Weighted clusters for the spin-1/2 Heisenberg model on a six-coordinated trigonal net, J = (−1, 0.8)

Spins 1/2 sit on an infinite six-coordinated trigonal net. Its 3D cell has six sites (A1 to A6), and A3(−1,−1,0) is A3 shifted by (−1,−1,0) cells. Each cell's 18 bonds form two symmetry classes:
class 1, J₁ = −1: A1–A3, A1–A3(−1,−1,0), A1–A4, A1–A4(0,−1,1), A2–A5, A2–A5(0,−1,1), A2–A6(1,0,0), A2–A6(0,0,1), A3–A4(1,0,0), A3–A4(0,0,1), A5–A6, A5–A6(1,1,0) (making separate nets)
class 2, J₂ = 0.8: A1–A2, A1–A6, A2–A3(0,−1,0), A3–A5, A4–A5, A4–A6(0,1,0) (making hexagons)
H = Σ J Sᵢ·Sⱼ counts each bond once, with ħ = 1. Bound the ground-state energy per site, e.

Bounds are rounded outwards (lower ones down, upper ones up). Unless stated otherwise, gaps and percentages come from the printed numbers.

Let c₁, c₂ be the means of ⟨S·S⟩ over each class. Then e = −2c₁ + 0.8 c₂. Adding angular momenta shows −c₁ ≥ −1/4 on a bond and 2c₂ ≥ −1 on a two-arm star (A1, A2, A6). Multiplying by 2 and 0.4 and summing gives e ≥ −0.9000.

Any state bounds e from above. These repeat a unit along the given cell vectors, perhaps with commuting or disjoint gates on top, so that interval arithmetic can evaluate them on the infinite lattice.
optimized unit | repeated by | e ≤
six unentangled spins | (1,0,0) (0,1,0) (0,0,1) | −0.7 + 10⁻⁶
six spins with 18 commuting gates exp(−iθSᶻSᶻ), one a bond, in local axes | (1,0,0) (0,1,0) (0,0,1) | −0.7327
one 12-site cluster | (1,1,0) (1,0,−1) (0,1,−1) | −0.7340
one 12-site cluster joined by three 4-site gates | (1,1,−1) (1,0,0) (0,1,1) | −0.7346

For Anderson's cluster bound, spread one cell's total couplings, −12 for c₁ and 4.8 for c₂, over the matching terms in a cluster, to make an operator W. Averaged over its symmetry copies, ⟨W⟩ = 6e in the ground state, so e ≥ λ/6 for its lowest eigenvalue λ. The weights can be tuned, and other terms added with weights that cancel over equivalent places, since neither changes that average. These are six of 49 clusters tried with tuned weights, each the best trade-off of bound and simplicity in its size range, except V, picked as a weaker contrast:
I, A1 with two of its six neighbours and two further sites: A1, A2, A6, A2(−1,0,0), A6(0,0,1)
II, a hexagon with two of its 21 neighbours: A1, A2, A6(1,0,0), A5(0,−1,0), A2(0,0,−1), A6, A3(0,−1,0), A4(0,−1,0)
III, a hexagon with five of its 21 neighbours: A1, A2, A6(1,0,0), A5(0,−1,0), A2(0,0,−1), A6, A5, A3(0,−1,0), A4(0,−1,0), A2(0,−1,0), A6(0,−1,0)
IV, a hexagon with six of its 20 neighbours: A1, A2, A3(0,−1,0), A1(0,−1,0), A4(0,−1,0), A6, A5(0,−1,0), A5, A2(0,0,−1), A6(1,0,0), A2(0,−1,0), A6(0,−1,0)
V, a class-2 hexagon with six of its 18 neighbours: A1, A2, A3(0,−1,0), A5(0,−1,0), A4(0,−1,0), A6, A5, A1(0,−1,0), A2(0,0,−1), A6(1,0,0), A3(−1,−1,0), A4(0,−1,1)
VI, a hexagon with ten of its 22 neighbours: A1, A3, A2(0,1,0), A5(0,1,0), A6(0,1,0), A4, A5, A1(0,1,0), A3(−1,0,0), A4(0,0,1), A2(0,1,−1), A6(1,1,0), A2, A6, A3(0,1,0), A4(0,1,0)

The table has certified lower bounds on e, with the number of free weights in brackets. The gap is from a row's best bound to the best trial state's energy, relative to that energy's magnitude, 0.7346.
cluster | sites | bonds by class | equal weights | tuned weights | added pair terms | added four-site terms | gap | seconds
I | 5 | 2+2 | −0.8349 | none free | none free | none free | 14% | <0.1
II | 8 | 4+6 | −0.8086 | −0.8068 (3) | −0.8053 (8) | −0.8053 (53) | 9.6% | 0.3
III | 11 | 8+6 | −0.7886 | −0.7854 (5) | −0.7808 (15) | −0.7808 (143) | 6.3% | 4
IV | 12 | 10+8 | −0.7870 | −0.7802 (7) | −0.7771 (20) | not run | 5.8% | 0.8
V | 12 | 12+6 | −0.7958 | none free | none free | none free | 8.3% | 0.1
VI | 16 | 16+10 | −0.7907 | −0.7785 (5) | −0.7719 (15) | not run | 5.1% | 34
On VI, tuned weights close 22% of the gap from −0.7907 and added pair terms 12%. The 11 sites of III beat the 12 of V by 0.015.

Number the sites of IV from 1 to 12. Each row's terms share its weight evenly.
for | terms | equal weight | mean in a ground state of that W | tuned weight
c₁ | 2–8, 6–8 | −2.4 | 0.241 | −1.4
c₁ | 2–10, 6–9 | −2.4 | 0.239 | −0.3
c₁ | 3–4, 4–5 | −2.4 | 0.231 | −7.5
c₁ | 7–9, 7–10 | −2.4 | 0.242 | −3.5
c₁ | 7–11, 7–12 | −2.4 | 0.242 | 0.7
c₂ | 1–2, 1–6 | 1.2 | −0.402 | 0.4
c₂ | 2–3, 5–6 | 1.2 | −0.363 | 1.4
c₂ | 3–7, 5–7 | 1.2 | −0.362 | 1.8
c₂ | 4–11, 4–12 | 1.2 | −0.417 | 1.2
Equal weights let c₂ be −0.417 on 4–11 but −0.362 on the equivalent 3–7. Tuning gives these two terms the weights 0.60 and 0.90, and both means become −0.377 in a mixture of the tuned W's lowest states. For total Sᶻ = 0, 1, 2, 3, 4, W's lowest levels are −4.6812, −4.6812, −4.6812, −4.4654, −3.8108, and no other sector goes below the least of them. With these rounded weights, interval Cholesky factorization proves W ≥ −4.6813, so e ≥ −0.7803. The table's −0.7802 comes from a separate certificate, with the weights tuned to seven decimals.

That optimum still tells apart operators that the lattice makes equivalent. Added terms equalize the sets (a), (b) and (c) in turn, each the best of up to four tried, using nine of the 13 further free weights.
set | added terms | mean just before its turn | weight
(a) | S·S on 1–9, 1–10 | −0.279 | −0.03
(a) | S·S on 2–4, 4–6 | −0.277 | −0.75
(a) | S·S on 3–8, 5–8 | −0.247 | 0.47
(a) | S·S on 3–9, 5–10 | −0.284 | 0.31
(b) | S·S on 1–3, 1–5 | 0.237 | −0.07
(b) | S·S on 2–6 | 0.237 | 0.05
(b) | S·S on 2–7, 6–7 | 0.236 | 0.6
(b) | S·S on 3–5 | 0.237 | −1.12
(b) | S·S on 11–12 | 0.250 | 0.54
(c) | S·S on 1–8 | −0.290 | −0.01
(c) | S·S on 3–10, 5–9 | −0.286 | 0.73
(c) | S·S on 4–7 | −0.296 | −0.72
The nine earlier weights are now 0.08, 0.27, −11.33, −0.12, −0.9, −0.01, 1.92, 1.76, 1.13. With this rounding, W ≥ −4.6636, so e ≥ −0.7773, a gain of 0.003. With unrounded weights, the three steps bring 56%, 21% and 23% of the gain. The table's −0.7771 comes from a separate certificate, with all 20 free weights tuned to seven decimals.

The best lower bound is the table's entry for VI with added pair terms, whose certificate isn't printed. So −0.7719 ≤ e ≤ −0.7346, which is 0.0346 to 0.0719 below the unentangled state's −0.7. Quantum Monte Carlo on 1296 sites at temperature 1/40 gives an uncertified −0.7416 ± 0.0001, 81% of the way from the lower bound to the upper.
uncertified mean | optimum of cluster VI | best trial state | difference × coefficient in e
c₁ | 0.2403 | 0.2362 | 0.0082
c₂ | −0.3641 | −0.3278 | 0.0290
The last column adds up to 0.0372, which differs from cluster VI's gap of 0.0373 owing to rounding.

Retuning cluster IV, without added terms, at other values of J₂ gives these bounds, beside its uncertified means:
J₂ | e ≥ | c₁ | c₂
0.2 | −0.5650 | 0.25 | −0.34
0.4 | −0.6340 | 0.25 | −0.35
0.6 | −0.7060 | 0.24 | −0.37
1 | −0.8565 | 0.24 | −0.39
1.2 | −0.9343 | 0.23 | −0.39
1.6 | −1.0938 | 0.22 | −0.40
Used as a trial state at another J₂, the original ground state has energy e + (c₂)(J₂ − 0.8), which can't be below that row's bound. Since e ≤ −0.7346, J₂ = 1.6 gives c₂ ≥ (−1.0938 + 0.7346)/0.8 ≥ −0.449 and J₂ = 0.2 gives c₂ ≤ (−0.5650 + 0.7346)/(−0.6) ≤ −0.282.